Nine particles with anharmonic springs: the lowest level of each permutation symmetry

Nine particles of equal mass move in the three-dimensional continuum at zero total momentum, with H = Σpᵢ²/2m + Σv(rᵢⱼ) over 36 pairs and v(r) = r² + r⁴. Units are ħ = m = 1. Functions of their positions are sorted by Young diagrams, from the symmetric [9] to the antisymmetric [1,1,1,1,1,1,1,1,1]. Bound the bottom E of the spectrum for each diagram with at most four rows. Which orderings follow?

Bounds and ranges are rounded outwards (lower ends down, upper ends up). Gaps come from the printed numbers.

Pairs. At zero total momentum H is the sum over pairs of ap² + v with a = 2/9 (Hall–Post), so an even pair is above that operator's lowest even level, and an odd pair above its lowest odd one. These are at least 1.890 and 3.356. On average, even pairs outnumber odd ones by the diagram's content, Σ(column − row).
Stars. H is also half the sum, over each choice of a central particle, of the others moving independently around it in ap² + v with a = 1/8 (Lévy-Leblond). They must fill its levels as if each column of the diagram were one kind of fermion. Let Fₙ be the sum of the lowest n states; labels such as 1p count the levels within a partial wave. A column of length n then contributes [(9 − n)Fₙ + nFₙ₋₁]/2. The lowest states are at or above 1.352 (1s) and 2.386 (1p ×3).
diagram | content | even, odd pairs | pairs: E ≥
[9] | 36 | 36, 0 | 68.0
[8,1] | 27 | 31.5, 4.5 | 74.6
[7,2] | 20 | 28, 8 | 79.7
[7,1,1] | 18 | 27, 9 | 81.2
[6,3] | 15 | 25.5, 10.5 | 83.4
[6,2,1] | 12 | 24, 12 | 85.6
[6,1,1,1] | 9 | 22.5, 13.5 | 87.8
[5,4] | 12 | 24, 12 | 85.6
[5,3,1] | 8 | 22, 14 | 88.5
[5,2,2] | 6 | 21, 15 | 90.0
[5,2,1,1] | 4 | 20, 16 | 91.4
[4,4,1] | 6 | 21, 15 | 90.0
[4,3,2] | 3 | 19.5, 16.5 | 92.2
[4,3,1,1] | 1 | 18.5, 17.5 | 93.6
[4,2,2,1] | −1 | 17.5, 18.5 | 95.1
[3,3,3] | 0 | 18, 18 | 94.4
[3,3,2,1] | −3 | 16.5, 19.5 | 96.6
[3,2,2,2] | −6 | 15, 21 | 98.8
Stars beat pairs for none of these; for [3,2,2,2] they give 5 F₄ + 4 F₃ + 4 F₁ ≥ 72.4.

Upper bounds come from one determinant for each column, a product that has exactly that symmetry because the columns fill nested sets of oscillator orbitals, the lowest being exp(−r²/2s), filled in the order x, y, z, xx, xy, xz, yy, …. With Q quanta, their internal kinetic energy is (Q + 12)/2s, and their potential energy is a sum of Talmi integrals Iₖ, the means of v in the densities r²ᵏ exp(−r²/2s). As v is convex in r², any tangent α + λr² lies below it, and that solvable problem bounds E from the same side (envelope theory). The gap to the best lower bound is relative to the trial state's kinetic energy.
diagram | Q | ⟨V⟩ | s | E ≤ | envelope: E ≥ | gap
[9] | 0 | 36I₀ | 0.149 | 68.4 | 62.9 | 0.99%
[8,1] | 1 | (63/2)I₀ + (9/2)I₁ | 0.147 | 75.1 | 69.0 | 1.1%
[7,2] | 2 | (111/4)I₀ + (15/2)I₁ + (3/4)I₂ | 0.144 | 81.9 | 75.1 | 4.5%
[7,1,1] | 2 | 27I₀ + 9I₁ | 0.145 | 81.7 | 75.1 | 1.0%
[6,3] | 3 | (99/4)I₀ + 9I₁ + (9/4)I₂ | 0.142 | 88.7 | 81.4 | 10%
[6,2,1] | 3 | (47/2)I₀ + (23/2)I₁ + I₂ | 0.143 | 88.5 | 81.4 | 5.5%
[6,1,1,1] | 3 | (45/2)I₀ + (27/2)I₁ | 0.143 | 88.4 | 81.4 | 1.1%
[5,4] | 4 | (45/2)I₀ + 9I₁ + (9/2)I₂ | 0.14 | 95.7 | 87.7 | 14%
[5,3,1] | 4 | (83/4)I₀ + (25/2)I₁ + (11/4)I₂ | 0.141 | 95.4 | 87.7 | 12%
[5,2,2] | 4 | 20I₀ + 14I₁ + 2I₂ | 0.141 | 95.3 | 87.7 | 9.3%
[5,2,1,1] | 4 | (77/4)I₀ + (31/2)I₁ + (5/4)I₂ | 0.141 | 95.2 | 87.7 | 6.7%
[4,4,1] | 5 | (75/4)I₀ + 12I₁ + (21/4)I₂ | 0.139 | 102.4 | 94.1 | 14%
[4,3,2] | 5 | (35/2)I₀ + (29/2)I₁ + 4I₂ | 0.139 | 102.2 | 94.1 | 13%
[4,3,1,1] | 5 | (67/4)I₀ + 16I₁ + (13/4)I₂ | 0.14 | 102.1 | 94.1 | 13%
[4,2,2,1] | 5 | 16I₀ + (35/2)I₁ + (5/2)I₂ | 0.14 | 102.0 | 94.1 | 11%
[3,3,3] | 6 | 15I₀ + 15I₁ + 6I₂ | 0.138 | 109.1 | 100.6 | 13%
[3,3,2,1] | 6 | (55/4)I₀ + (35/2)I₁ + (19/4)I₂ | 0.138 | 108.9 | 100.6 | 13%
[3,2,2,2] | 6 | (51/4)I₀ + (39/2)I₁ + (15/4)I₂ | 0.138 | 108.8 | 100.6 | 13%

What follows. The bounds order 101 of the 153 pairs of diagrams, through chains of these steps: [9] is below [8,1]; [8,1] is below [7,2] and [7,1,1]; [7,2] and [7,1,1] are below [6,3], [6,2,1], [6,1,1,1] and [5,4]; [6,3] and [6,2,1] are below [5,2,2], [5,2,1,1], [4,4,1], [4,3,2], [4,3,1,1] and [4,2,2,1]; [6,1,1,1] is below [5,3,1], [5,2,2], [5,2,1,1], [4,4,1], [4,3,2], [4,3,1,1] and [4,2,2,1]; [5,4], [5,3,1], [5,2,2] and [5,2,1,1] are below [3,3,3], [3,3,2,1] and [3,2,2,2]. Among them are [7,1,1] < [6,3], [7,1,1] < [5,4] and [6,1,1,1] < [5,3,1], where neither diagram comes from the other by moving boxes downwards. The step from [9] to [8,1] costs between 6.20 and 7.10.